Dicke model of 2 qubits with a diamagnetic term

N = 2 qubits with Pauli matrices X, Y, Z couple to an untruncated mode through q = a + a† and y = ΣXᵢ/√N. In units of a's quantum,
H = a†a + 2ΣZᵢ + 0.1q² + 0.3qy.
Enclose the ground energy E over all spin sectors, and ⟨q²⟩.

Bounds and percentage ranges are rounded outwards (lower ends down, upper ends up), and product states' energies are rounded up. Gaps and percentage errors come from the printed numbers.

With |A|² = A†A, a†a = |a − a†|²/4 + q²/4 − 1/2, so the commuting coordinates x = (q, y) have the potential xᵀKx/4, with K = [1.4, 0.6; 0.6, 0]. The qubits' splitting is Δ = 4. If their total spin were an oscillator (Holstein–Primakoff), the squared frequencies would be the eigenvalues of diag(1, 4)(K + diag(0, 4)), so z² − 17.4z + 20.96 = 0 and z ≈ 1.30, 16.1. The unrounded roots estimate E as (Σ√z − 5)/2 − 4 ≈ −3.923354. A product state with ⟨X⟩ = 0, and each mode in its best Gaussian state, gives E ≤ −3.908392. Ritz's method on 243 permutation-symmetric states about it gives E ≤ −3.923280, a gain of C ≈ 0.0149.

From below, subtract |A|²/4 for one operator A on each mode and each qubit, as if the ground state were a Gaussian in x.
For a: A = (a − a†) + 1.16q + 0.117y. Its commutator leaves (1.16 − 1)/2 = 0.08.
For a qubit: A = −icY + 2.005(X − y/√2) + (0.232q + 2.001y)/√2. Its own X has the weight 2.005 + (2.001 − 2.005)/2 = 2.003, so c = 4/2.003 ≈ 1.9970045 makes the commutator supply 2Z. In the sum over the group, Σ(X − y/√N)² = N − y² and its cross terms cancel, so the group costs 2(c² + 2.005²)/4 ≤ 4.004026.
Let W's rows be the linear forms in x that end each A. What is left of K is
K + diag(0, 2.005²) − WᵀW = [0.000576, 0.000048; 0.000048, 0.002335].
That is positive semidefinite, with the nonzero pivots 5.8e-4, 0.0023, so E ≥ 0.08 − 4.004026 = −3.924026.

With more digits, and with parts of W left out:
restriction | lower bound | gap/C | time
no x in the mode's A (adiabatic) | −4.501 | 39 | 10 ms
W diagonal | −4.206 | 19 | 10 ms
no q in the qubits' A | −3.974 | 3.4 | 9 ms
no y in the mode's A | −3.9277 | 0.30 | 10 ms
no restriction | −3.923316 | 0.0024 | 9 ms
The oscillator estimate is too low by 0.25% to 0.50% of C.

Re-optimized squares give H + 0.01q² ≥ −3.914661 and H − 0.01q² ≥ −3.932104. Subtracting E ≤ −3.92328 and dividing shows 0.8619 ≤ ⟨q²⟩ ≤ 0.8824 in the ground state, where a's vacuum has 1.

With one thing changed, and C taken afresh in each row:
change | product state's energy (⟨X⟩ = 0) | oscillator estimate | E | gap/C
mode–qubit couplings × 0.25 | −3.9083920 | −3.9093103 | [−3.9093107, −3.9093100] | 7.6e-4
× 0.5 | −3.9083920 | −3.9120783 | [−3.9120763, −3.9120739] | 6.5e-4
× 0.75 | −3.908392 | −3.916736 | [−3.916725, −3.916713] | 0.0014
× 1.5 | −3.90839 | −3.94293 | [−3.94272, −3.94252] | 0.0059
× 2 | −3.90839 | −3.97223 | [−3.97145, −3.97076] | 0.011
each N × 4 | −15.9083920 | −15.9233540 | [−15.9233444, −15.9233354] | 6.0e-4
each N × 20 | −79.9083920 | −79.9233540 | [−79.9233531, −79.9233502] | 1.9e-4